Slowest relaxation of a stirred mixture of 4 species

N particles react by
2A ⇌ 2B, k = 2 forward, 18 back
A + C ⇌ 2B, k = 3 forward, 27 back
A + C ⇌ C + D, k = 3 forward, 9 back
A + D ⇌ B + D, k = 3 forward, 9 back
A + D ⇌ 2D, k = 2 forward, 6 back
2B ⇌ C + D, k = 9 forward, 3 back
B + C ⇌ B + D, k = 3 forward, 9 back
at rates k·nn′/N, or k·n(n − 1)/N for like reactants. Bound the master equation's least nonzero decay rate Δ, over all compositions, as N → ∞.

All bounds are rounded outwards (lower ones down, upper ones up). The percentage width comes from the printed bounds.

Write dp/dt = −Hp/N. Detailed balance holds at A:B:C:D = 3:1:3:1, so H is similar to a sum of positive terms hᵢⱼ, one for each pair of particles. Two particles: H = [[4,0,−36,0], [0,6,−54,−9], [−4,−3,108,−3], [0,−3,−18,12]] on AA,AC,BB,CD; H = [[5,0,−9,−12], [0,3,−9,0], [−3,−3,18,0], [−2,0,0,12]] on AD,BC,BD,DD; and H = 0 on any other pair. So a pair term has norm at most 111.336.

Upper bounds. The fractions obey a′ = −4a² − 6ac − 5ad + 63b² + 9bd + 9cd + 6d², b′ = 4a² + 6ac + 3ad − 108b² − 9bd + 6cd, c′ = −3ac + 36b² − 3bc + 9bd − 3cd, d′ = 3ac + 2ad + 9b² + 3bc − 9bd − 12cd − 6d². Near an equilibrium, linear observables are eigenfunctions up to an error of order 1/√N, so each nonzero eigenvalue x of the linearized dynamics is at least Δ. Among the species present, its matrix is minus the Jacobian. For absent species it is instead minus the rate matrix of one such particle in that background, which counts as lost when a reaction leaves two of them. For example, by composition A:B:C:D,
0:0:1:0 has [[6,0,0,−9], [0,3,0,0], [0,0,0,0], [−3,0,0,12]], x(x − 3)²(x − 15) = 0, so Δ ≤ 3.
3:1:3:1 has [[47,−135,9,−33], [−45,225,−24,−18], [9,−72,15,0], [−11,−18,0,51]]/8, x(64x³ − 2704x² + 20721x − 26379) = 0, so Δ ≤ 1.591.

Lower bounds. H² sums products of pair terms that coincide (≥ 0), share one particle (T) or are disjoint (R ≥ 0). If T + tR ≥ κH for n particles and some fixed t, averaging over the n-subsets of N particles gives T + tR(n − 3)/(N − 3) ≥ κH(N − 2)/(n − 2). For large N the left side is at most H², so Δ ≥ κ/(n − 2).

Lower bounds on Δ as n grows. Knabe's version uses only the n-particle gap ε and the pair term's norm, and the other columns are κ/(n − 2):
n | largest matrix | gap ε of H ≥ | Knabe (ε − 111.336)/(n − 2) | t = 0 | t = 1 | t = 100 | seconds
3 | 19 | 1.293 | none | fails (≈ −12) | fails (≈ −12) | fails (≈ −12) | 0.02
4 | 34 | 2.613 | none | fails (≈ −6.1) | fails (≈ −4.9) | fails (≈ −1.1) | 0.03
5 | 55 | 3.771 | none | fails (≈ −3.7) | fails (≈ −2.6) | 0.374 | 0.04
7 | 119 | 6.185 | none | fails (≈ −2.4) | fails (≈ −1.6) | 1.27 | 0.06
10 | 285 | 10.69 | none | fails (≈ −1.7) | fails (≈ −0.85) | 1.550 | 0.3

So 1.550 ≤ Δ ≤ 1.591, a width of 2.6% of the upper bound. A worst state (uncertified) at n = 10, t = 100 has mean composition 36:11:41:12%, against 37.5:12.5:37.5:12.5% for the best equilibrium above.